Free energy of the Ising model with couplings of both signs in a field on the square lattice with two types of bond

The infinite square lattice has a site at each integer (x,y). Sites that differ by (1,0) share a bond of type 1, and those that differ by (0,1) share a bond of type 2. Each site has a spin + or −, and δᵢⱼ is 1 for equal spins and 0 otherwise, while uᵢ is 1 for + and 0 for −. The Boltzmann weight has a factor (3/4)^δᵢⱼ for each bond of type 1, 2^δᵢⱼ for each bond of type 2 and 3^uᵢ for each site. Up to a shift of the energy's zero, that is H = −ΣJσᵢσⱼ − hΣσᵢ with βJ₁ = −0.144, βJ₂ = 0.347 and βh = 0.549. Bound κ = lim Z^(1/N), where Z sums these weights on a rectangle of N sites with free boundaries. The free energy per site is −kT ln κ.

Bounds are rounded outwards (lower ones down, upper ones up), and the gaps between them come from the printed numbers.

Let λₙ and μₙ be the growth factors of Z per row on an open strip and on a cylinder, with rows of n sites along x. Building Z column by column instead uses a matrix S that is symmetric, because the weights are mirror symmetric. Rayleigh's principle for S, with half of a strip as trial vector, gives κ^(n−m) ≥ λₙ/λₘ for odd m < n, and tr Sⁿ gives κⁿ ≤ μₙ for even n (Calkin–Wilf).

Each growth factor is the top eigenvalue of a transfer matrix T. Rows equivalent under spatial symmetry form one class. Entry (i, j) sums the weights of all rows of class j that can follow one of class i.

Strip of 1, on +, −: T = [6 1; 3 2], so λ₁ = 4 + √7 ≈ 6.6458.
Strip of 2, on ++, +−, −−: 4T = [108 48 3; 54 60 6; 27 48 12] maps (13, 9, 6) to (1854, 1278, 855), so 1278/9 ≤ 4λ₂ ≤ 1854/13. Numerically, λ₂ ≈ 35.608.
Cylinder of 2, joined both ways round, on ++, +−, −−: 16T = [324 192 9; 162 240 18; 81 192 36] maps (35, 26, 18) to (16494, 12234, 8475), so 12234/26 ≤ 16μ₂ ≤ 16494/35. Numerically, μ₂ ≈ 29.436.
Strip of 3, on +++, ++−, +−+, +−−, −+−, −−−: 16T = [1944 864 576 144 96 9; 972 1080 288 180 192 18; 972 432 1152 288 48 18; 486 540 576 360 96 36; 486 864 144 144 384 36; 243 432 288 288 192 72] maps (43, 29, 32, 21, 20, 14) to (132150, 90204, 98448, 64974, 61770, 43089), so 132150/43 ≤ 16λ₃ ≤ 90204/29. Numerically, λ₃ ≈ 192.70.
Cylinder of 3, on +++, ++−, +−−, −−−: 64T = [5832 5184 864 27; 2916 5184 1296 54; 1458 3888 1728 108; 729 2592 1728 216] maps (56, 41, 29, 20) to (564732, 414504, 293328, 201528), so 201528/20 ≤ 64μ₃ ≤ 293328/29. Numerically, μ₃ ≈ 157.78.
Cylinder of 4, on ++++, +++−, ++−−, +−+−, +−−−, −−−−: 256T = [104976 124416 20736 18432 3456 81; 52488 108864 25920 23040 5616 162; 26244 77760 32400 18432 8640 324; 26244 77760 20736 39168 8640 324; 13122 50544 25920 23040 12096 648; 6561 31104 20736 18432 13824 1296] maps (27, 20, 14, 15, 10, 7) to (5924583, 4360230, 3082536, 3230280, 2199150, 1513323), so 3230280/15 ≤ 256μ₄ ≤ 3082536/14. Numerically, μ₄ ≈ 853.57.

Each eigenvalue lies between a Rayleigh quotient and the largest ratio (Tv)ᵢ/vᵢ of a positive vector (Collatz–Wielandt), and what follows uses those enclosures unrounded, or the exact values. The table takes the best m, and gives the least gap so far in ln κ over the estimated entropy, Δ ≈ 0.470 per site.
n | m | κ ≥ | κ ≤ | gap/Δ | time
2 | 1 | 5.3580 | 5.4255 | 2.7% | <0.01 s
3 | 1 | 5.3848 | – | 1.6% | <0.01 s
4 | 3 | 5.4041 | 5.4052 | 0.043% | <0.01 s
5 | 3 | 5.40466 | – | 0.021% | <0.01 s
6 | 5 | 5.405040 | 5.405059 | 0.00075% | <0.01 s
7 | 5 | 5.4050499 | – | 0.00036% | <0.01 s
8 | 7 | 5.40505709 | 5.40505744 | 1.4×10⁻⁵% | <0.01 s
9 | 7 | 5.40505727 | – | 6.7×10⁻⁶% | <0.01 s
10 | 9 | 5.4050574110 | 5.4050574175 | 2.6×10⁻⁷% | 0.01 s

Parity matters here: λ₃/λ₂ = 5.4117 exceeds κ and μ₃^(1/3) = 5.4037 is below κ. The trial vector may also weight the states +, − along each side of the strip: (5, 6) lifts √(λ₃/λ₁) from 5.384803 to 5.405004, and (5, 6) lifts √(λ₅/λ₃) from 5.40466553 to 5.40505674. Strips and cylinders with rows along y give 5.4050569 ≤ κ ≤ 5.4050590 up to n = 10.

Altogether 1.6873350728 ≤ ln κ ≤ 1.6873350741. With all weights raised to the powers 1 ∓ 0.0001, μ₁₀ gives κ ≤ 5.4043992591 and κ ≤ 5.4057156755. As ln κ is convex in that power, chords to κ ≥ 5.4050574110 bound its slope, the mean log weight per site: 1.217733 ≤ ⟨ln w⟩ ≤ 1.217794. So the entropy has 0.469541 ≤ ln κ − ⟨ln w⟩ ≤ 0.469603.